Two bosons and an impurity in a one-dimensional trap

Two identical bosons A of mass 1 and an atom B of mass 2 move on a continuous line, each in a harmonic trap with ħ = ω = 1. Pairs repel by gδ(x − x′), with g(AA) = 0.5 and g(AB) = 0.5. E is the third level of even parity of the internal motion, without the centre of mass's ½.

Bounds are rounded outwards (lower ones down, upper ones up). Gaps come from the printed numbers.

In mass-scaled coordinates this is a plane oscillator, where a pair of reduced mass μ makes a δ line of strength γ = g√μ: 0.5√(1/2) = 0.35355 for AA and 0.5√(2/3) = 0.40825 for AB. Each ordering fills a wedge of angle φ, with cos²φ = (1/2) × (2/3)/1² = 1/3 (54.736°) for AAB and cos²φ = (2/3) × (2/3)/2² = 1/9 (70.529°) for ABA. Free levels are 1, 3, 3, 5, 5, 5, 7, 7, …, and hard cores on all three pairs give 3 + 180°/70.529° in ABA, so 3 ≤ E ≤ 5.553.

In the free states with (2, 0) and (0, 2) quanta along and across AA, √π V = 0.35355 × [[1, 0], [0, 1/2]] + 2 × 0.40825 × [[1/3, 1/3], [1/3, 1/2]] ≈ [[0.626, 0.272], [0.272, 0.585]], with eigenvalues 0.333 and 0.878, so first order estimates 3 + 0.878/√π = 3.495.

Weinstein weakens each line by letting it act on only n Hermite modes. With G their free resolvent, each negative eigenvalue of 1/γ + G(ε) is a level lifted above ε. Take ε = 3.19 and the mode exp(−x²/2), which leaves 2.69 for the motion across. On one line G = Γ(−1.095)/2Γ(−0.595) = −1.3902. Between lines √π G = Σⱼ C(2j, j) 4⁻ʲ cos²ʲφ/(2j + 1 − ε):
AA and AB: −1/2.19 − (1/6)/0.19 + (1/24)/1.81 + (5/432)/3.81 + (35/10368)/5.81 + …, so the whole series gives G = −0.7374
AB and the other AB: −1/2.19 − (1/18)/0.19 + (1/216)/1.81 + (5/11664)/3.81 + 4.17×10⁻⁵/5.81 + …, so G = −0.4211.
On AA and the normalized sum of the AB modes (whose coupling to AA gains √2), 1/γ + G = [[2.8284 − 1.3902, −1.0428], [−1.0428, 2.4495 − 1.3902 − 0.4211]], with eigenvalues −0.079 and 2.16. Of three free levels under 3.19, two can stay, so E ≥ 3.19. At 3.24, [[1.758, −0.888], [−0.888, 0.998]] lifts zero of three, too few.

Rayleigh–Ritz with polynomials in each wedge's polar coordinates gives upper bounds. Gaps are relative to the shift from 3, about 0.446.
n | trial functions | lower | upper | gap | time
1 | 6 | 3.19 | 4.29 | 247% | 40 ms
2 | 15 | 3.436 | 3.455 | 4.3% | 50 ms
4 | 45 | 3.4446 | 3.4459 | 0.29% | 50 ms
8 | 91 | 3.44554 | 3.44587 | 0.074% | 80 ms
16 | 191 | 3.445767 | 3.445862 | 0.021% | 0.15 s
32 | 305 | 3.445830 | 3.445862 | 0.0072% | 0.35 s
So 3.445830 ≤ E ≤ 3.445862. Eight modes give 3.310 without AA (whose trial ⟨V⟩ is 0.124) and 3.174 without AB (whose trial ⟨V⟩ is 0.274).

The same methods enclose the other low levels of this symmetry.
level | free | bounds (lower at n = 8) | all cores hard
lowest | 1 | [1.55433, 1.55454] | 1 + 180°/70.529° ≈ 3.552 in ABA
second | 3 | [3.159456, 3.159458] | 1 + 180°/54.736° ≈ 4.289 in AAB
fourth | 5 | [5.132997, 5.132999] | 3 + 180°/54.736° ≈ 6.289 in AAB
fifth | 5 | [5.268940, 5.268941] | 5 + 180°/70.529° ≈ 7.552 in ABA
sixth | 5 | [5.38691, 5.38733] | 1 + 360°/54.736° ≈ 7.577 in AAB

Scaling all couplings:
g(AA), g(AB) | lower at n = 16 | upper
0.05, 0.05 | 3.0490503 | 3.0490506
0.25, 0.25 | 3.235215 | 3.235232
1, 1 | 3.79926 | 3.79969
5, 5 | 4.97460 | 4.97557